Is the CCSD density matrix that of any state? H₂CSCH₂ with C1–H2 and C2–H3 at 2.2 Å, (10e, 10o)

The model geometry is planar C2v, with these bond lengths in Å: each C–S 1.63; C1–H1, C2–H4 1.08; C1–H2, C2–H3 1.09. Angles: C2–S–C1 116°, H1–C1–S 116°, H2–C1–S 124°. Dihedral: C2–S–C1–H1 180°. From there C1–H2 and C2–H3 are set to 2.2 Å, the pieces moving rigidly. H is the Coulomb Hamiltonian of 10 electrons in the 10 natural orbitals of a ¹A₁ CASSCF/cc-pVDZ solution, with 11 inner orbitals (6 a₁, 2 b₁, 3 b₂) kept full. This finite model is defined by its integrals in double precision, and its lower bounds say nothing about the continuum.

Orbitals (C2v labels; main atomic weights):
1 (a₁): σ(C–S); S 3p 64%, C 2s 18%
2 (b₂): σ(C–S); S 3p 42%, C 2p 39%
3 (a₂): nonbonding π; C 2p 97%
4 (b₂): σ(C1–H2, C2–H3); C 2p 42%, H2/H3 1s 41%
5 (a₁): σ(C1–H2, C2–H3); H2/H3 1s 58%, C 2p 33%
6 (b₂): σ*(C1–H2, C2–H3); H2/H3 1s 59%, C 2p 27%
7 (a₁): σ*(C1–H2, C2–H3); C 2p 42%, H2/H3 1s 41%
8 (b₁): π*(C–S); C 2p 73%, S 3p 26%
9 (a₁): σ*(C–S); C 2p 28%, S 3p 24%, S 3s 21%
10 (b₂): σ*(C–S); S 3p 49%, C 2p 35%

The determinant Φ with occupations |2222200000⟩ lies at −475.0654 hartree. E is H's lowest singlet eigenvalue, in millihartree (mEh) from there, and −E will be called the correlation energy. Which positivity conditions do the CCSD moments break, and does that take the CCSD energy below E?

Energy bounds are rounded outwards (lower ones down, upper ones up), and the Hartree–Fock, MP2, CCSD and CCSD(T) energies towards E. The bounds' gaps, and the percentages that follow, come from the printed numbers.

⟨H⟩ is linear in the one- and two-electron density matrices (the moments), so its minimum under conditions that every state obeys is a lower bound, here certified in interval arithmetic. The minimizing moments are called the optimum. With annihilators a, occupations n = a†a and their total N, ⟨B†B⟩ ≥ 0 for any linear combination B of monomials aa (D), a†a† (Q) or a†a (G). For aaa (T1) or a†aa (T2), the three-electron terms cancel in ⟨B†B + BB†⟩ ≥ 0. The moments are spin-invariant, and obey the sum rules ⟨X(N − 10)⟩ = ⟨XS_z⟩ = 0 for X = 1 or a†a.

Full CI (5,048 ¹A₁ functions) gives a state Ψ with the leading weights |2222200000⟩ 0.625, |2221111000⟩ 0.104, |2202200200⟩ 0.053, |2222020000⟩ 0.041, |2220202000⟩ 0.025, |2220220000⟩ 0.022. Another singlet lies only about 66 mEh higher, so an optimum may resemble a mixture of states more than Ψ. Ψ proves E ≤ −251.97 and is numerically exact, so a lower bound's gap to that is its own slack. MP2, CCSD (iterated from the CISD amplitudes) and CCSD(T) are floating-point values for the same H, on the restricted Hartree–Fock solution that Φ relaxes to. Its HOMO–LUMO gap is 0.30 hartree. In mEh from Φ, it lies at −0.82, MP2 at −180.43, CCSD at −248.71 and CCSD(T) at −252.84.

The CCSD moments are symmetrized matrix elements between its left (Λ) and right states. They obey the sum rules and give its energy, but since the two states differ, squares need not be positive. Like the optima, they are uncertified. In this selection, n with no arrow counts both spins, and S is an orbital's spin.
rounded mean of | Ψ | CCSD | DQG+T1+T2 | DQG
n₁ | 1.981 | 1.984 | 1.979 | 1.967
n₂ | 1.975 | 1.978 | 1.974 | 1.968
n₃ | 1.789 | 1.754 | 1.782 | 1.699
n₄ | 1.702 | 1.686 | 1.701 | 1.702
n₅ | 1.684 | 1.658 | 1.679 | 1.682
n₆ | 0.329 | 0.349 | 0.335 | 0.395
n₇ | 0.288 | 0.309 | 0.290 | 0.311
n₈ | 0.211 | 0.246 | 0.216 | 0.215
n₉ | 0.024 | 0.021 | 0.025 | 0.034
n₁₀ | 0.017 | 0.014 | 0.018 | 0.027
a†₈↑a†₈↓a₃↓a₃↑ | −0.259 | −0.267 | −0.257 | −0.248
a†₆↑a†₆↓a₅↓a₅↑ | −0.208 | −0.249 | −0.210 | −0.228
a†₇↑a†₇↓a₄↓a₄↑ | −0.177 | −0.225 | −0.172 | −0.139
S₄·S₅ | −0.086 | −0.097 | −0.084 | −0.067
S₆·S₇ | −0.086 | −0.097 | −0.084 | −0.059

An eigenvalue is the least value of a condition's mean square over B with coefficients of norm 1. For the CCSD moments:
condition | eigenvalue | its operator B
D | −0.014 | 0.75 a₇↓a₇↑ − 0.63 a₆↓a₆↑ + 0.15 a₄↓a₄↑ − 0.13 a₅↓a₅↑ + …
Q | −0.014 | 0.69 a†₄↑a†₄↓ − 0.69 a†₅↑a†₅↓ − 0.15 a†₆↑a†₆↓ + 0.13 a†₇↑a†₇↓ + …
G | −0.013 | 0.55 a†₄↑a₇↑ + 0.55 a†₄↓a₇↓ + 0.36 a†₅↑a₆↑ + 0.36 a†₅↓a₆↓ − 0.20 a†₃↑a₈↑ + …
T1 | −0.0089 | 0.68 a₁₀↑a₅↓a₅↑ − 0.66 a₁₀↑a₄↓a₄↑ + 0.15 a₁₀↑a₆↓a₆↑ + 0.14 a₆↑a₅↓a₅↑ − 0.13 a₁₀↑a₇↓a₇↑ + …
T2 | −0.029 | 0.38 n₆↓a₅↑ − 0.34 a†₅↓a₆↓a₆↑ + 0.34 n₆↑a₅↑ + 0.26 n₇↑a₅↑ − 0.25 a†₇↓a₆↓a₄↑ + …

CCSD violates D, for example on orbitals 4 [σ(C1–H2, C2–H3)] and 6, 7 [σ*(C1–H2, C2–H3)]. Take B₁ = a₄↓a₄↑, B₂ = a₆↓a₆↑ and B₃ = a₇↓a₇↑.
rounded mean of | Ψ | CCSD
B₁†B₁ = n₄↑n₄↓ | 0.779 | 0.753
B₂†B₂ = n₆↑n₆↓ | 0.093 | 0.084
B₃†B₃ = n₇↑n₇↓ | 0.072 | 0.065
B₁†B₂ = a†₄↑a†₄↓a₆↓a₆↑ | −0.150 | −0.099
B₁†B₃ = a†₄↑a†₄↓a₇↓a₇↑ | −0.177 | −0.225
B₂†B₃ = a†₆↑a†₆↓a₇↓a₇↑ | 0.056 | 0.059
For B = B₁ − B₂ + 3B₃, the last column gives ⟨B†B⟩ = 0.753 + 0.084 + 9×0.065 + 2×0.099 − 6×0.225 − 6×0.059 = −0.084, against 0.422 in Ψ.

CCSD violates Q, for example on orbitals 4, 5 [σ(C1–H2, C2–H3)] and 7 [σ*(C1–H2, C2–H3)]. Take B₁ = a†₇↑a†₇↓, B₂ = a†₅↑a†₅↓ and B₃ = a†₄↑a†₄↓.
rounded mean of | Ψ | CCSD
B₁†B₁ = (1−n₇↑)(1−n₇↓) = 1 − n₇↑ − n₇↓ + n₇↑n₇↓ | 0.783 | 0.755
B₂†B₂ = (1−n₅↑)(1−n₅↓) = 1 − n₅↑ − n₅↓ + n₅↑n₅↓ | 0.088 | 0.082
B₃†B₃ = (1−n₄↑)(1−n₄↓) = 1 − n₄↑ − n₄↓ + n₄↑n₄↓ | 0.077 | 0.067
B₁†B₂ = a₇↓a₇↑a†₅↑a†₅↓ = a†₅↑a†₅↓a₇↓a₇↑ | −0.138 | −0.090
B₁†B₃ = a₇↓a₇↑a†₄↑a†₄↓ = a†₄↑a†₄↓a₇↓a₇↑ | −0.177 | −0.225
B₂†B₃ = a₅↓a₅↑a†₄↑a†₄↓ = a†₄↑a†₄↓a₅↓a₅↑ | 0.057 | 0.059
For B = B₁ − B₂ + 3B₃, the last column gives ⟨B†B⟩ = 0.755 + 0.082 + 9×0.067 + 2×0.090 − 6×0.225 − 6×0.059 = −0.084, against 0.436 in Ψ.

CCSD violates G, for example on orbitals 3 [nonbonding π], 4 [σ(C1–H2, C2–H3)], 7 [σ*(C1–H2, C2–H3)] and 8 [π*(C–S)]. Take B₁ = a†₈↓a₄↓ and B₂ = a†₃↑a₇↑.
rounded mean of | Ψ | CCSD
B₁†B₁ = n₄↓(1−n₈↓) = n₄↓ − n₄↓n₈↓ | 0.768 | 0.733
B₂†B₂ = (1−n₃↑)n₇↑ = n₇↑ − n₃↑n₇↑ | 0.021 | 0.013
B₁†B₂ = a†₄↓a₈↓a†₃↑a₇↑ = a†₃↑a†₄↓a₈↓a₇↑ | −0.077 | −0.110
In the last column the cross term's size exceeds the Cauchy–Schwarz limit √(0.733×0.013) = 0.098. For B = B₁ + 6B₂, ⟨B†B⟩ = 0.733 + 36×0.013 − 12×0.110 = −0.119, against 0.600 in Ψ.

CCSD violates T1, for example on orbitals 1 [σ(C–S)], 4 [σ(C1–H2, C2–H3)] and 6, 7 [σ*(C1–H2, C2–H3)]. Take B₁ = a₄↓a₄↑a₁↑, B₂ = a₆↓a₆↑a₁↑ and B₃ = a₇↓a₇↑a₁↑ (braces are anticommutators).
rounded mean of | Ψ | CCSD
{B₁†, B₁} = n₁↑n₄↑n₄↓ + (1−n₁↑)(1−n₄↑)(1−n₄↓) = 1 − n₁↑ − n₄↑ − n₄↓ + n₁↑n₄↑ + n₁↑n₄↓ + n₄↑n₄↓ | 0.773 | 0.746
{B₂†, B₂} = n₁↑n₆↑n₆↓ + (1−n₁↑)(1−n₆↑)(1−n₆↓) | 0.098 | 0.091
{B₃†, B₃} = n₁↑n₇↑n₇↓ + (1−n₁↑)(1−n₇↑)(1−n₇↓) | 0.077 | 0.071
{B₁†, B₂} = [n₁↑ + (1−n₁↑)]a†₄↑a†₄↓a₆↓a₆↑ = a†₄↑a†₄↓a₆↓a₆↑ | −0.150 | −0.099
{B₁†, B₃} = [n₁↑ + (1−n₁↑)]a†₄↑a†₄↓a₇↓a₇↑ = a†₄↑a†₄↓a₇↓a₇↑ | −0.177 | −0.225
{B₂†, B₃} = [n₁↑ + (1−n₁↑)]a†₆↑a†₆↓a₇↓a₇↑ = a†₆↑a†₆↓a₇↓a₇↑ | 0.056 | 0.059
For B = B₁ − B₂ + 4B₃, the last column gives ⟨B†B + BB†⟩ = 0.746 + 0.091 + 16×0.071 + 2×0.099 − 8×0.225 − 8×0.059 = −0.101, against 0.539 in Ψ.

CCSD violates T2, for example on orbitals 4 [σ(C1–H2, C2–H3)], 6, 7 [σ*(C1–H2, C2–H3)] and 10 [σ*(C–S)]. Take B₁ = a†₁₀↓a₄↓a₄↑, B₂ = a†₁₀↓a₆↓a₆↑ and B₃ = a†₁₀↓a₇↓a₇↑.
rounded mean of | Ψ | CCSD
{B₁†, B₁} = n₄↑n₄↓(1−n₁₀↓) + (1−n₄↑)(1−n₄↓)n₁₀↓ = n₁₀↓ + n₄↑n₄↓ − n₄↑n₁₀↓ − n₄↓n₁₀↓ | 0.774 | 0.747
{B₂†, B₂} = n₆↑n₆↓(1−n₁₀↓) + (1−n₆↑)(1−n₆↓)n₁₀↓ | 0.099 | 0.091
{B₃†, B₃} = n₇↑n₇↓(1−n₁₀↓) + (1−n₇↑)(1−n₇↓)n₁₀↓ | 0.077 | 0.071
{B₁†, B₂} = [(1−n₁₀↓) + n₁₀↓]a†₄↑a†₄↓a₆↓a₆↑ = a†₄↑a†₄↓a₆↓a₆↑ | −0.150 | −0.099
{B₁†, B₃} = [(1−n₁₀↓) + n₁₀↓]a†₄↑a†₄↓a₇↓a₇↑ = a†₄↑a†₄↓a₇↓a₇↑ | −0.177 | −0.225
{B₂†, B₃} = [(1−n₁₀↓) + n₁₀↓]a†₆↑a†₆↓a₇↓a₇↑ = a†₆↑a†₆↓a₇↓a₇↑ | 0.056 | 0.059
For B = B₁ − B₂ + 4B₃, the last column gives ⟨B†B + BB†⟩ = 0.747 + 0.091 + 16×0.071 + 2×0.099 − 8×0.225 − 8×0.059 = −0.100, against 0.541 in Ψ.

The lower bounds L are:
conditions | L | gap over −E | seconds
DQ | −2724.22 | 981% | 0.4
DQG | −285.34 | 13% | 0.5
DQG+T1 | −267.02 | 6.0% | 1.7
DQG+T1+T2 | −254.77 | 1.1% | 13
Each comes with an identity ⟨H⟩ − L = a sum of squares, which holds for any moments that obey the sum rules. Split by condition, the certificates found give, in mEh:
certificate | moments | D | Q | G | T1 | T2 | rounding | ⟨H⟩ − L
DQ | Ψ | 1192.53 | 1279.72 | – | – | – | 0.00 | 2472.25
DQ | CCSD | 1192.71 | 1282.80 | – | – | – | 0.00 | 2475.51
DQG | Ψ | 4.68 | 4.07 | 24.61 | – | – | 0.01 | 33.37
DQG | CCSD | 3.96 | 3.26 | 29.41 | – | – | 0.00 | 36.63
DQG+T1 | Ψ | 0.41 | 0.39 | 6.21 | 8.03 | – | 0.01 | 15.05
DQG+T1 | CCSD | −0.18 | −0.57 | 11.03 | 8.02 | – | 0.01 | 18.31
DQG+T1+T2 | Ψ | 0.07 | 0.15 | 0.83 | 0.10 | 1.64 | 0.01 | 2.80
DQG+T1+T2 | CCSD | −0.27 | −0.71 | 2.50 | 0.19 | 4.35 | 0.00 | 6.06

CCSD is at least 3.26 mEh above E (about 1.3% of −E), although no state has its moments. CCSD(T) lies within the last pair of printed bounds, which do not say on which side of E it is. MP2 is at least 71.54 mEh above E (about 28% of −E).